Ground state of a quantum graph with two independent loops and nine Dirichlet ends

The wires are AB, AD, BC, BD, BE, CF, FG, GH, GI, HJ, HK, IK, AO, BO, CO, DO, EO, EO, FO, IO, KO of length 1. On each, the Hamiltonian is −d²/dx². At an end marked O, ψ = 0. At the vertices A to K, ψ is continuous and its outgoing slopes add up to zero. Bound the lowest level λ₁.

Bounds are rounded outwards (lower ones down, upper ones up), and the tabulated energies are rounded up. Gaps come from the printed bounds.

The total length is 21, and cutting HJ would isolate a part from O, so rearrangement onto an interval with one free end gives λ₁ ≥ π²/1764 ≥ 0.00559.

The torsion function w solves −w″ = 1. Its vertex values, named after the vertices, obey Σ(own − neighbour's)/ℓ = Σℓ/2, summed over a vertex's wires, of lengths ℓ:

6A − 2B − 2D = 3
−2A + 10B − 2C − 2D − 2E = 5
−2B + 6C − 2F = 3
−2A − 2B + 6D = 3
−2B + 6E = 3
−2C + 6F − 2G = 3
−2F + 6G − 2H − 2I = 3
−2G + 6H − 2J − 2K = 3
−2G + 6I − 2K = 3
−2H + 2J = 1
−2H − 2I + 6K = 3

So (A, B, C, D, E, F, G, H, I, J, K) = (810, 867, 920, 810, 540, 1140, 1747, 2059, 1289, 2310, 1367)/502.

wire | ℓ | w, with x from the first end | maximum | ∫w | ∫w²
AB | 1 | 405/251 + 154x/251 − x²/2 | 1.802 at x = 154/251 | 1.7537 | 3.0778
AD | 1 | 405/251 + x/2 − x²/2 | 1.739 at x = 1/2 | 1.6969 | 2.8808
BC | 1 | 867/502 + 152x/251 − x²/2 | 1.910 at x = 152/251 | 1.8632 | 3.4739
BD | 1 | 867/502 + 97x/251 − x²/2 | 1.802 at x = 97/251 | 1.7537 | 3.0778
BE | 1 | 867/502 − 38x/251 − x²/2 | 1.727 at B | 1.4847 | 2.2412
CF | 1 | 460/251 + 471x/502 − x²/2 | 2.273 at x = 471/502 | 2.1351 | 4.5762
FG | 1 | 570/251 + 429x/251 − x²/2 | 3.480 at G | 2.9588 | 8.8779
GH | 1 | 1747/502 + 563x/502 − x²/2 | 4.102 at H | 3.8742 | 15.0428
GI | 1 | 1747/502 − 207x/502 − x²/2 | 3.480 at G | 3.1072 | 9.7257
HJ | 1 | 2059/502 + x − x²/2 | 4.6016 at J | 4.4349 | 19.6908
HK | 1 | 2059/502 − 441x/502 − x²/2 | 4.102 at H | 3.4957 | 12.3795
IK | 1 | 1289/502 + 329x/502 − x²/2 | 2.782 at x = 329/502 | 2.7288 | 7.4495
AO | 1 | 405/251 − 559x/502 − x²/2 | 1.614 at A | 0.8901 | 1.0106
BO | 1 | 867/502 − 308x/251 − x²/2 | 1.727 at B | 0.9469 | 1.1465
CO | 1 | 460/251 − 669x/502 − x²/2 | 1.833 at C | 0.9997 | 1.2806
DO | 1 | 405/251 − 559x/502 − x²/2 | 1.614 at D | 0.8901 | 1.0106
EO | 1 | 270/251 − 289x/502 − x²/2 | 1.076 at E | 0.6212 | 0.4837
EO | 1 | 270/251 − 289x/502 − x²/2 | 1.076 at E | 0.6212 | 0.4837
FO | 1 | 570/251 − 889x/502 − x²/2 | 2.271 at F | 1.2188 | 1.9166
IO | 1 | 1289/502 − 519x/251 − x²/2 | 2.568 at I | 1.3672 | 2.4201
KO | 1 | 1367/502 − 558x/251 − x²/2 | 2.723 at K | 1.4449 | 2.7070

For a positive function, the least value of −w″/w is a lower bound (Barta), so λ₁ ≥ 1/max w ≥ 0.2173. As a trial state, w gives λ₁ ≤ ∫w/∫w² ≈ 40.287/104.95, at most 0.3839.

Grounding one more vertex (ψ = 0 there) gives a lowest level of at most λ₂. The new torsion function peaks at 4.570 for A, 9/2 for B, 4.322 for C, 4.570 for D, 4.584 for E, 15/4 for F, 57/26 for G, 1.740 for H, 3.173 for I, 2.362 for J and 2.605 for K. With H grounded it has A = 2979/1892, B = 780/473, C = 133/86, D = 2979/1892, E = 993/946, F = 705/473, G = 674/473, I = 1215/946, J = 1/2, K = 439/473 and peaks on AB and on BD, so Barta gives λ₂ ≥ 0.574.

With more digits, the energy of w is 40.2869/104.953 ≈ 0.38386, and its variance is 21/104.953 − 0.38386² ≈ 0.05274. Temple's bound is 0.38386 − 0.05274/(0.574 − 0.38386), so λ₁ ≥ 0.1064, no better than Barta's 0.2173. Each further step solves −v″ = w and replaces w by v. The table gives its energy and variance, and Temple's bound both with λ₂ ≥ 0.574 and with λ₂ ≥ 0.732, which an exact count of levels proves.

step | upper | variance | lower, with 0.574 | with 0.732 | smaller gap/upper | time so far
1 | 0.3839 | 0.05274 | 0.1064 | 0.2323 | 39% | <1 ms
2 | 0.33112 | 0.00538 | 0.3089 | 0.3176 | 4.1% | 4 ms
3 | 0.32062 | 0.00103 | 0.3165 | 0.3181 | 0.79% | 8 ms
4 | 0.318592 | 0.0001953 | 0.31782 | 0.31811 | 0.15% | 10 ms

With the bound on λ₂ at 2.30 times the last energy, this converges slowly. On a wire of length ℓ, a solution of energy k² is fixed by its end values, which allows an exact count. The number of levels below k² is Σ⌊kℓ/π⌋ plus the number of negative Gaussian pivots of the vertex matrix with diagonal Σ cot kℓ and off-diagonals −1/sin kℓ.

Here every kℓ is below π, so only the pivots count.

k | pivots, A to K | count
0.564 | 4.74, 7.17, 4.25, 2.95, 4.00, 3.87, 3.84, 3.83, 3.61, 0.613, 0.00049 | 0
0.5641 | 4.74, 7.17, 4.25, 2.95, 4.00, 3.87, 3.84, 3.83, 3.61, 0.612, −0.0018 | 1

The count alone gives 0.31809 ≤ λ₁ ≤ 0.31821. The iteration's best lower bound is sharper, so in all 0.31811 ≤ λ₁ ≤ 0.31821.